Bottom of the lowest band, from local energies, in a rectangular lattice with plane group p2mm

A particle in the infinite continuum has H = −∇² + V, where

V = −0.3 C₁ + 0.3 C₂
C₁ = cos x
C₂ = cos x cos y

The coordinates are the phases bᵢ·r of the cell's reciprocal basis, so ∇² = ∂x² + 0.5∂y², with energies in units of ħ²b₁²/2m. Reciprocal vectors G = (h, j) have integer entries, and |G|² = h² + 0.5j². Bound the least energy E₀, which is measured from V's mean.

Bounds are rounded outwards (lower ones down, upper ones up). Percentages come from the printed numbers.

Term by term, V ≥ v = −(0.3×1 + 0.3×1) = −0.6. To improve on E₀ ≥ −0.6, write H = (∇ + ∇S)†·(∇ + ∇S) + ε, with S real and periodic. Here ε = V + ∇²S − |∇S|² is the local energy of exp(−S). The first term is nonnegative and annihilates exp(−S), so min ε ≤ E₀ ≤ max ε (Barta).

Build S from C₁ and C₂. Each symmetrized wave C below has −∇²C = tC, so its coefficient in ∇Cᵢ·∇Cⱼ is that in CᵢCⱼ times (tᵢ + tⱼ − t)/2.

wave | t | size at most
C₁ | 1 | 1
C₂ | 1.5 | 1
C₃ = cos y | 0.5 | 1
C₄ = cos 2y | 2 | 1
C₅ = cos 2x | 4 | 1
C₆ = cos 2x cos y | 4.5 | 1
C₇ = cos 2x cos 2y | 6 | 1

C₁² = 1/2 + (1/2) C₅, so |∇C₁|² = 1/2 − (1/2) C₅
C₁C₂ = (1/2) C₃ + (1/2) C₆, so ∇C₁·∇C₂ = (1/2) C₃ − (1/2) C₆
C₂² = 1/4 + (1/4) C₄ + (1/4) C₅ + (1/4) C₇, so |∇C₂|² = 3/8 + (1/8) C₄ − (1/8) C₅ − (3/8) C₇

For S = s₁C₁ + s₂C₂, ε has mean −0.5 s₁² − 0.375 s₂², and its terms include C₁ times −0.3 − s₁ and C₂ times 0.3 − 1.5 s₂.

The coefficients −0.3 and 0.2 would make ∇²S cancel V. Taking just that, S = −0.3 C₁ + 0.2 C₂ gives
ε = −0.06 + 0.06 C₃ − 0.005 C₄ + 0.05 C₅ − 0.06 C₆ + 0.015 C₇.
The waves add up to at most 0.19000 in size, so E₀ ≥ −0.2500.

Tuned for the true minimum, S = −0.16 C₁ + 0.21 C₂ gives
ε = −0.0293375 − 0.14 C₁ − 0.015 C₂ + 0.0336 C₃ − 0.0055125 C₄ + 0.0183125 C₅ − 0.0336 C₆ + 0.0165375 C₇.
At (0, π/2), ε ≈ −0.1621, and subdivision proves −0.1655 ≤ ε ≤ 0.156 everywhere.

Since min ε is concave in S, it can be maximized numerically, and then proved by subdivision. The listed waves join S in order of their terms' sizes in the last ε above. The shortfall is measured from the upper end of −0.0626302 ≤ E₀ ≤ −0.0626301, which Ritz's method and a Schur complement give in 508 fully symmetric functions (the ground state is positive, so it has that symmetry).

waves in S | rounded coefficients of C₁, C₂ | E₀ ≥ | relative shortfall | time
C₁ and C₂ | −0.16, 0.21 | −0.1655 | 164% | 26 ms
+ C₃, C₆ | −0.25, 0.17 | −0.0973 | 55% | 24 ms
+ C₄, C₅, C₇ | −0.28, 0.18 | −0.0755 | 21% | 56 ms
+ 7 more from the previous row's ε | −0.30, 0.19 | −0.0639 | 2.0% | 0.1 s
+ 14 more from the previous row's ε | −0.30, 0.19 | −0.062653 | 0.037% | 0.3 s

The dual of the first row minimizes the energy over densities subject only to the uncertainty relation ⟨−∇²⟩ ≥ (1/4) ⟨C₁⟩²/⟨1/2 − (1/2) C₅⟩ and those for other mixtures of C₁ and C₂. These means are uncertified:

mean of | relaxed density | ground state
C₁ | 0.52 | 0.30
C₂ | −0.36 | −0.13
−∇² | 0.099 | 0.067

Second-order perturbation theory gives −0.3²×(1/2)/1 − 0.3²×(1/4)/1.5 ≈ −0.06000, which is provably too high, by about 4.2% of |E₀|.